A polyomino of 13 squares in the magnetic field B = 1.2

· ■ · · ·
■ ■ ■ ■ ■
■ ■ ■ ■ ■
■ · · · ■

These unit squares have the origin at the picture's lower left corner. Bound the lowest eigenvalue λ₁ of the continuum (−i∇ − A)², with curl A = B and hard walls.

Bounds, including that on |A|, are rounded outwards (lower ones down, upper ones up). Percentages come from the printed bounds.

The flux is 1.2×13/2π = 2.48 quanta. Take A = B(−0.6y + 1, 0.4x − 0.9).

hull corner | A/B | squared
(0, 0) | (1, −0.9) | 1.81
(5, 0) | (1, 1.1) | 2.21
(5, 3) | (−0.8, 1.1) | 1.85
(2, 4) | (−1.4, −0.1) | 1.97
(1, 4) | (−1.4, −0.5) | 2.21
(0, 3) | (−0.8, −0.9) | 1.45

So |A| ≤ 1.49B, and by the triangle inequality no √λₙ moves faster than 1.49 per unit of B. If the bound so carried for level n exceeds Ritz value n − 1, Lehmann–Goerisch restores tight lower bounds below n. Each step thus spends at least one level. At B = 0, where Lehmann–Goerisch starts the chain from Liu's bound on a higher level, 2.7000 ≤ λ₁ ≤ 2.7002. Each row carries one bound to the next field, checks it against the Ritz value below it, and encloses λ₁ there.

at the old B | new B | carried bound | Ritz | λ₁
λ₂₀ ≥ 25.87 | 0.09 | (√25.87 − 0.1341)² ≥ 24.52 | λ₁₉ ≤ 24.25 | 2.700 to 2.702
λ₁₉ ≥ 24.09 | 0.11 | (√24.09 − 0.0298)² ≥ 23.79 | λ₁₈ ≤ 23.60 | 2.701 to 2.702
λ₁₈ ≥ 23.42 | 0.15 | (√23.42 − 0.0596)² ≥ 22.84 | λ₁₇ ≤ 22.60 | 2.702 to 2.703
λ₁₇ ≥ 22.45 | 0.18 | (√22.45 − 0.0447)² ≥ 22.02 | λ₁₆ ≤ 21.82 | 2.703 to 2.704
λ₁₅ ≥ 21.54 | 0.3 | (√21.54 − 0.1788)² ≥ 19.91 | λ₁₄ ≤ 19.79 | 2.710 to 2.711
λ₁₄ ≥ 19.78 | 0.49 | (√19.78 − 0.2831)² ≥ 17.34 | λ₁₃ ≤ 17.17 | 2.728 to 2.729
λ₁₃ ≥ 17.13 | 0.52 | (√17.13 − 0.0447)² ≥ 16.76 | λ₁₂ ≤ 16.61 | 2.731 to 2.732
λ₁₂ ≥ 16.58 | 0.57 | (√16.58 − 0.0745)² ≥ 15.97 | λ₁₁ ≤ 15.82 | 2.737 to 2.739
λ₁₁ ≥ 15.79 | 0.66 | (√15.79 − 0.1341)² ≥ 14.74 | λ₁₀ ≤ 14.61 | 2.750 to 2.752
λ₁₀ ≥ 14.56 | 0.8 | (√14.56 − 0.2086)² ≥ 13.01 | λ₉ ≤ 12.94 | 2.774 to 2.775
λ₉ ≥ 12.84 | 0.85 | (√12.84 − 0.0745)² ≥ 12.31 | λ₈ ≤ 12.19 | 2.784 to 2.785
λ₈ ≥ 12.11 | 0.93 | (√12.11 − 0.1192)² ≥ 11.29 | λ₇ ≤ 11.19 | 2.800 to 2.802
λ₇ ≥ 11.12 | 0.99 | (√11.12 − 0.0894)² ≥ 10.53 | λ₆ ≤ 10.46 | 2.814 to 2.815
λ₆ ≥ 10.35 | 1.09 | (√10.35 − 0.149)² ≥ 9.413 | λ₅ ≤ 9.258 | 2.838 to 2.839
λ₅ ≥ 9.195 | 1.2 | (√9.195 − 0.1639)² ≥ 8.227 | λ₄ ≤ 7.783 | 2.86728 to 2.86757

After 15 steps with 1761 quintic functions (6.8 s), 2.86728 ≤ λ₁ ≤ 2.86757, a width of 0.17% of the magnetic shift, which is about 2.86757 − 2.7000 = 0.16757. Also 3.865 ≤ λ₂ ≤ 3.866 and 5.641 ≤ λ₃ ≤ 5.643. The Landau bound λ₁ ≥ B reaches 42% of λ₁, and the diamagnetic bound, which is the field-free 2.7000, reaches 94%. Uncertified, the field-free state has the position covariance C ≈ [0.859, −0.024; −0.024, 0.151], so its shift B² det C/tr C ≈ 0.184 in the best linear gauge is 1.10 times the true one.